Free energy of the two-species Widom–Rowlinson gas on the dual martini lattice

The infinite dual martini lattice has sites A and B in each cell (x,y). The bonds are A–A(1,0), A–A(0,1), A–A(1,−1), A–B, A–B(−1,0), A–B(0,−1) and their translates, where a bare letter means cell 0. Each site is empty (0, with n = 0) or holds a particle a or b (n = 1). cᵢⱼ is 1 for two particles of different species and otherwise 0. The Boltzmann weight has a factor (1 − cᵢⱼ) for each bond and (1/4)^nᵢ for each site. Z sums these weights on a box of N sites with free boundaries. Bound p = lim (ln Z)/N, which is −βf per site.

Bounds are rounded outwards (lower ones down, upper ones up). Gaps and percentages come from the printed numbers.

Give the states 0, a, b independent probabilities (4/5, 1/5, 0) on every site, which breaks no exclusion. By Gibbs–Bogoliubov, p is at least any state's entropy plus its mean log weight, here 0.5004 + (1/5) ln(1/4), so p ≥ 0.2231.

Order the sites by y, then x, then letter, and write the weight as a product of one factor W per site, which depends on that site and on a few earlier ones, its shield. Summing over the last site turns its W into a number R(shield), and so on backwards, so each site multiplies Z by between min R and max R. Moving a positive factor from some sites in one W to their translates in another leaves p unchanged, and can make R more even. Each site is numbered 0, and its shield 1, 2, … is the first k of its list, but always includes those before the semicolon, with which it interacts.
A: B(−1,0), A(−1,0), A(1,−1), B(0,−1), A(0,−1); A(2,−1), B(1,−1), A(3,−1), B(2,−1)
B: A; A(2,−1), A(1,−1), B(1,−1), A(3,−1), A(−1,0), B(2,−1), B(−1,0), A(4,−1)
Shield states are listed up to permuting the species. States that break an exclusion within the shield cannot occur, and are left out.

With nothing moved, only the sites that interact with site 0 matter.
A: With the exclusion already obeyed on 1–2, 3–4, 2–5, 3–5 and 4–5, W = (1 − c₀₁)(1 − c₀₂)(1 − c₀₃)(1 − c₀₄)(1 − c₀₅) · (1/4)^n₀, so R(00000) = 1 + 2×1/4 = 3/2, R(0a0b0) = R(0ab00) = R(0abb0) = R(a000b) = R(a00b0) = R(a00bb) = R(a0b00) = R(a0b0b) = R(a0bb0) = R(a0bbb) = R(aa0b0) = R(aab00) = R(aabb0) = 1, and otherwise R = 5/4.
B: W = (1 − c₀₁) · (1/4)^n₀, so R(0) = 1 + 2×1/4 = 3/2, R(a) = 1 + 1/4 = 5/4.
Hence 1 × 5/4 ≤ e^(2p) ≤ 3/2 × 3/2, and 0.111 ≤ p ≤ 0.406.

At k = 1, move factors from 2 of A to 0 of A; 1 of A to 0 of B; 1 of B to 0 of A and 1,2 of A to 0,1 of B.
A: With the exclusion already obeyed on 1–2, 3–4, 2–5, 3–5 and 4–5, W = (1 − c₀₁)(1 − c₀₂)(1 − c₀₃)(1 − c₀₄)(1 − c₀₅) · (1/4)^n₀ · (11/13)^(n₀ − n₁ + n₁n₂ − n₂) · (7/8)^n₀. The 45 sums run from R(0a0b0) = 13/11 to R(0a000) = 13/11 + 7/32 = 493/352.
B: W = (1 − c₀₁) · (1/4)^n₀ · (11/13)^(n₀ − n₀n₁) · (8/7)^n₁, so R(0) = 1 + 2×11/52 = 37/26, R(a) = 8/7 + 2/7 = 10/7.
Hence 13/11 × 37/26 ≤ e^(2p) ≤ 493/352 × 10/7, and 0.259 ≤ p ≤ 0.347.

Next, arbitrary moved factors are optimized for each side separately, the lower one by a local search. The upper bound is then the Markov entropy decomposition, which replaces the entropy per site by that of a site given its shield. Gaps are relative to Δ ≈ 0.308, the midpoint of the best bounds.
k | shield states | p ≥ | p ≤ | gap/Δ | time
1 | 47 | 0.295 | 0.330 | 11% | 0.1 s
2 | 50 | 0.295 | 0.330 | 11% | 0.2 s
3 | 54 | 0.297 | 0.328 | 10% | 0.2 s
4 | 64 | 0.302 | 0.316 | 4.5% | 0.2 s
5 | 91 | 0.302 | 0.316 | 4.5% | 0.2 s
6 | 220 | 0.303 | 0.316 | 4.2% | 0.3 s
7 | 480 | 0.3058 | 0.3098 | 1.3% | 0.9 s
8 | 1,109 | 0.3064 | 0.3093 | 0.94% | 3 s
9 | 2,564 | 0.3071 | 0.3089 | 0.58% | 23 s

Adding B(1,−1) for A and B(2,−1) for B at k = 7 divides the gap by 3.3, while adding A(3,−1) for B at k = 5 doesn't change it to the digits shown. The Bethe approximation, 0.3056, lies 0.49% of Δ below the best lower bound. At k = 7, the upper bound is 0.406 with nothing moved, 0.3545 with one-site factors, 0.3146 with pairs, 0.3109 with triples and 0.3098 with four-site factors, as with all factors.

The local distribution that attains the k = 9 upper bound has, uncertified, ⟨nᵢ⟩ = 0.222, against 0.200 in the product state. With the weight (1/4)^(nᵢ) changed to w^(nᵢ), w = 5/22 gives p ≤ 0.2884 and w = 11/40 gives p ≤ 0.3306. As p is convex in ln w, with slope ⟨nᵢ⟩, chords to p ≥ 0.3071 prove 0.196 ≤ ⟨nᵢ⟩ ≤ 0.247, averaged over sites. For the entropy s = p − ⟨nᵢ⟩ ln(1/4) that means 0.578 ≤ s ≤ 0.652, out of ln 3 = 1.099.